Density-matrix bounds for AsF₂ as the As–F1 bond stretches, (5e, 5o)

The model geometry is C2v, with these bond lengths in Å: each As–F 1.74. Angle: F1–As–F2 97°. From there As–F1 is set to r = 1.5, 1.74, 2.1, 2.5, 3 and 3.5 Å, the pieces moving rigidly. At each point H is the Coulomb Hamiltonian of 5 electrons in the 5 natural orbitals of a ²A″ CASSCF/cc-pVDZ solution, with 23 inner orbitals (17 a′, 6 a″) kept full. This finite model is defined by its integrals in double precision, and its lower bounds say nothing about the continuum.

Orbitals at 1.74 Å (Cs labels; main atomic weights):
1 (a′): σ(As–F); F 2p 71%, As 4p 24%
2 (a′): σ(As–F); F 2p 80%, As 4p 14%
3 (a″): As 4pπ
4 (a′): σ*(As–F); As 4p 48%, F 2p 18%, non-valence 20%
5 (a′): σ*(As–F); As 4p 50%, F 2p 12%, non-valence 34%

E(r) is H's lowest doublet eigenvalue, in millihartree (mEh) from −2433.065 hartree. The correlation energy will mean its depth below Φ, the high-spin determinant of these orbitals with most weight in that state. How do the lower bounds hold up along this path, and what do they prove about its shape?

Energy bounds are rounded outwards (lower ones down, upper ones up). The gaps and percentages that follow come from the printed numbers, and are rounded up where marked ≤.

⟨H⟩ is linear in the one- and two-electron density matrices (the moments), so its minimum under conditions that every state obeys is a lower bound, here certified in interval arithmetic. The minimizing moments are called the optimum. With annihilators a, occupations n = a†a and their total N, ⟨B†B⟩ ≥ 0 for any linear combination B of monomials aa (D), a†a† (Q) or a†a (G). For aaa (T1) or a†aa (T2), the three-electron terms cancel in ⟨B†B + BB†⟩ ≥ 0. With S_z = S = 1/2, the sum rules are ⟨X(N↑ − 3)⟩ = ⟨X(N↓ − 2)⟩ = ⟨XS₊⟩ = 0 for X = 1 or a†a.

Full CI gives the trial state Ψ (²A″), which is numerically exact, so the gaps below are the lower bounds' own slack.
r | natural occupations | weight of Φ | correlation energy | E ≤
1.5 Å | 1.99 1.98 1.00 0.02 0.01 | 0.98 | 36.8 | 10.904
1.74 Å | 1.98 1.98 1.00 0.02 0.02 | 0.98 | 43.2 | −43.193
2.1 Å | 1.98 1.93 1.00 0.07 0.02 | 0.95 | 58.4 | −11.045
2.5 Å | 1.98 1.76 1.00 0.24 0.02 | 0.86 | 97.4 | 36.754
3 Å | 1.98 1.37 1.00 0.63 0.02 | 0.61 | 177 | 61.744
3.5 Å | 1.98 1.15 1.00 0.85 0.02 | 0.46 | 238 | 66.723
At 3.5 Å, Φ is a poor reference. It may lie well above the Hartree–Fock determinant, which would make the relative gaps there look smaller.

Lower bounds, with each gap as a share of the correlation energy:
r | DQ | DQG | DQG+T1 | DQG+T1+T2
1.5 Å | 0.47 (28%) | 10.874 (0.082%) | 10.902 (≤ 0.0055%) | 10.903 (≤ 0.0028%)
1.74 Å | −55.34 (28%) | −43.270 (0.18%) | −43.197 (0.0093%) | −43.194 (≤ 0.0024%)
2.1 Å | −22.83 (20%) | −11.200 (0.27%) | −11.059 (0.024%) | −11.046 (≤ 0.0018%)
2.5 Å | 25.33 (12%) | 36.511 (0.25%) | 36.714 (0.041%) | 36.753 (≤ 0.0011%)
3 Å | 49.67 (6.8%) | 61.456 (0.16%) | 61.704 (0.023%) | 61.743 (≤ 0.00057%)
3.5 Å | 53.82 (5.4%) | 66.458 (0.11%) | 66.710 (0.0055%) | 66.722 (≤ 0.00043%)
mean seconds | 0.09 | 0.2 | 0.2 | 1.2

Next is the DQG optimum, uncertified. An eigenvalue is the least value of a condition's mean square over B with coefficients of norm 1 (– if above −10⁻⁵).
r | DQG gap | largest difference from Ψ's occupations | T1 eigenvalue | T2 eigenvalue | gap closed by T1
1.5 Å | 0.030 | < 0.0001 | −0.00005 | −0.00008 | 93%
1.74 Å | 0.077 | 0.0002 | −0.00018 | −0.00030 | 95%
2.1 Å | 0.155 | 0.0002 | −0.00051 | −0.00085 | 91%
2.5 Å | 0.243 | 0.0004 | −0.0011 | −0.0017 | 84%
3 Å | 0.288 | 0.0004 | −0.0049 | −0.0073 | 86%
3.5 Å | 0.265 | 0.0005 | −0.0073 | −0.0094 | 95%

At 1.74 Å, Ψ has the leading weights |22100⟩ 0.978, |11111⟩ 0.010, |02120⟩ 0.0036 (digits are occupations of that point's natural orbitals, in order). The DQG optimum violates T1, for example on orbitals 1, 2 [σ(As–F)] and 5 [σ*(As–F)]. Take B₁ = a₅↑a₁↓a₁↑ and B₂ = a₅↑a₂↓a₂↑ (braces are anticommutators).
rounded mean of | Ψ | DQG
{B₁†, B₁} = n₁↑n₁↓n₅↑ + (1−n₁↑)(1−n₁↓)(1−n₅↑) = 1 − n₁↑ − n₁↓ − n₅↑ + n₁↑n₁↓ + n₁↑n₅↑ + n₁↓n₅↑ | 0.00600 | 0.00693
{B₂†, B₂} = n₂↑n₂↓n₅↑ + (1−n₂↑)(1−n₂↓)(1−n₅↑) | 0.00525 | 0.00503
{B₁†, B₂} = [n₅↑ + (1−n₅↑)]a†₁↑a†₁↓a₂↓a₂↑ = a†₁↑a†₁↓a₂↓a₂↑ | 0.00556 | 0.00599
In the last column the cross term's size exceeds the Cauchy–Schwarz limit √(0.00693×0.00503) = 0.00590. For B = 4B₁ − 5B₂, ⟨B†B + BB†⟩ = 16×0.00693 + 25×0.00503 − 40×0.00599 = −0.00297, against 0.00485 in Ψ. Alone, this 2×2 block gives E ≥ −43.268, closing 2.6% of the gap.

That optimum also violates T2, for example on orbitals 1, 2 [σ(As–F)] and 4, 5 [σ*(As–F)]. Take B₁ = a†₄↓a₅↑a₁↓ and B₂ = a†₅↓a₅↑a₂↓.
rounded mean of | Ψ | DQG
{B₁†, B₁} = n₁↓(1−n₄↓)n₅↑ + (1−n₁↓)n₄↓(1−n₅↑) = n₄↓ − n₁↓n₄↓ + n₁↓n₅↑ − n₄↓n₅↑ | 0.00602 | 0.00691
{B₂†, B₂} = n₂↓n₅↑(1−n₅↓) + (1−n₂↓)(1−n₅↑)n₅↓ | 0.00525 | 0.00478
{B₁†, B₂} = −[n₅↑ + (1−n₅↑)]a†₁↓a†₅↓a₄↓a₂↓ = −a†₁↓a†₅↓a₄↓a₂↓ | 0.00554 | 0.00583
In the last column the cross term's size exceeds the Cauchy–Schwarz limit √(0.00691×0.00478) = 0.00575. For B = 4B₁ − 5B₂, ⟨B†B + BB†⟩ = 16×0.00691 + 25×0.00478 − 40×0.00583 = −0.00314, against 0.00597 in Ψ. Alone, this 2×2 block gains next to nothing.

At 3 Å, where the DQG gap is largest in mEh, Ψ has the leading weights |22100⟩ 0.615, |20120⟩ 0.248, |21110⟩ 0.125. The DQG optimum violates T1, for example on orbitals 1 [σ(As–F2)], 2 [σ(As–F1)], 4 [σ*(As–F1)] and 5 [σ*(As–F2)]. Take B₁ = a₅↓a₄↑a₁↑ and B₂ = a₅↑a₂↓a₁↑.
rounded mean of | Ψ | DQG
{B₁†, B₁} = n₁↑n₄↑n₅↓ + (1−n₁↑)(1−n₄↑)(1−n₅↓) = 1 − n₁↑ − n₄↑ − n₅↓ + n₁↑n₄↑ + n₁↑n₅↓ + n₄↑n₅↓ | 0.0001 | 0.0019
{B₂†, B₂} = n₁↑n₂↓n₅↑ + (1−n₁↑)(1−n₂↓)(1−n₅↑) | 0.0002 | 0.0001
{B₁†, B₂} = [n₁↑ + (1−n₁↑)]a†₄↑a†₅↓a₅↑a₂↓ = a†₄↑a†₅↓a₅↑a₂↓ | 0.0000 | −0.0047
In the last column the cross term's size exceeds the Cauchy–Schwarz limit √(0.0019×0.0001) = 0.0004. For B = B₁ + B₂, ⟨B†B + BB†⟩ = 0.0019 + 0.0001 − 2×0.0047 = −0.0074, against 0.0003 in Ψ. Alone, this 2×2 block gives E ≥ 61.529, closing 25% of the gap.

At 3.5 Å, Ψ has the leading weights |22100⟩ 0.462, |20120⟩ 0.310, |21110⟩ 0.216. The DQG optimum violates T2, for example on orbitals 1 [σ(As–F2)], 2 [σ(As–F1)], 4 [σ*(As–F1)] and 5 [σ*(As–F2)]. Take B₁ = a†₂↓a₅↓a₁↑ and B₂ = a†₄↑a₅↑a₁↑.
rounded mean of | Ψ | DQG
{B₁†, B₁} = n₁↑(1−n₂↓)n₅↓ + (1−n₁↑)n₂↓(1−n₅↓) = n₂↓ − n₁↑n₂↓ + n₁↑n₅↓ − n₂↓n₅↓ | 0.000 | 0.002
{B₂†, B₂} = n₁↑(1−n₄↑)n₅↑ + (1−n₁↑)n₄↑(1−n₅↑) | 0.000 | 0.000
{B₁†, B₂} = −[n₁↑ + (1−n₁↑)]a†₄↑a†₅↓a₅↑a₂↓ = −a†₄↑a†₅↓a₅↑a₂↓ | 0.000 | 0.006
In the last column B₂ has a mean square of about zero, which by Cauchy–Schwarz leaves no room for such a cross term. For B = B₁ − B₂, ⟨B†B + BB†⟩ = 0.002 + 0.000 − 2×0.006 = −0.010, against 0.000 in Ψ. Alone, this 2×2 block, the better of two tried, gives E ≥ 66.571, closing 43% of the gap.

One point's lower bound and another's upper bound enclose E(3.5 Å) − E(1.74 Å), which the trial energies put at 109.916.
conditions | at least | at most | width over that
DQG | 66.458 − (−43.193) = 109.651 | 66.723 − (−43.270) = 109.993 | 0.31%
DQG+T1 | 66.710 − (−43.193) = 109.903 | 66.723 − (−43.197) = 109.92 | 0.015%
DQG+T1+T2 | 66.722 − (−43.193) = 109.915 | 66.723 − (−43.194) = 109.917 | 0.0018%
DQ proves that 1.74 Å is the lowest of these points in this orbital space.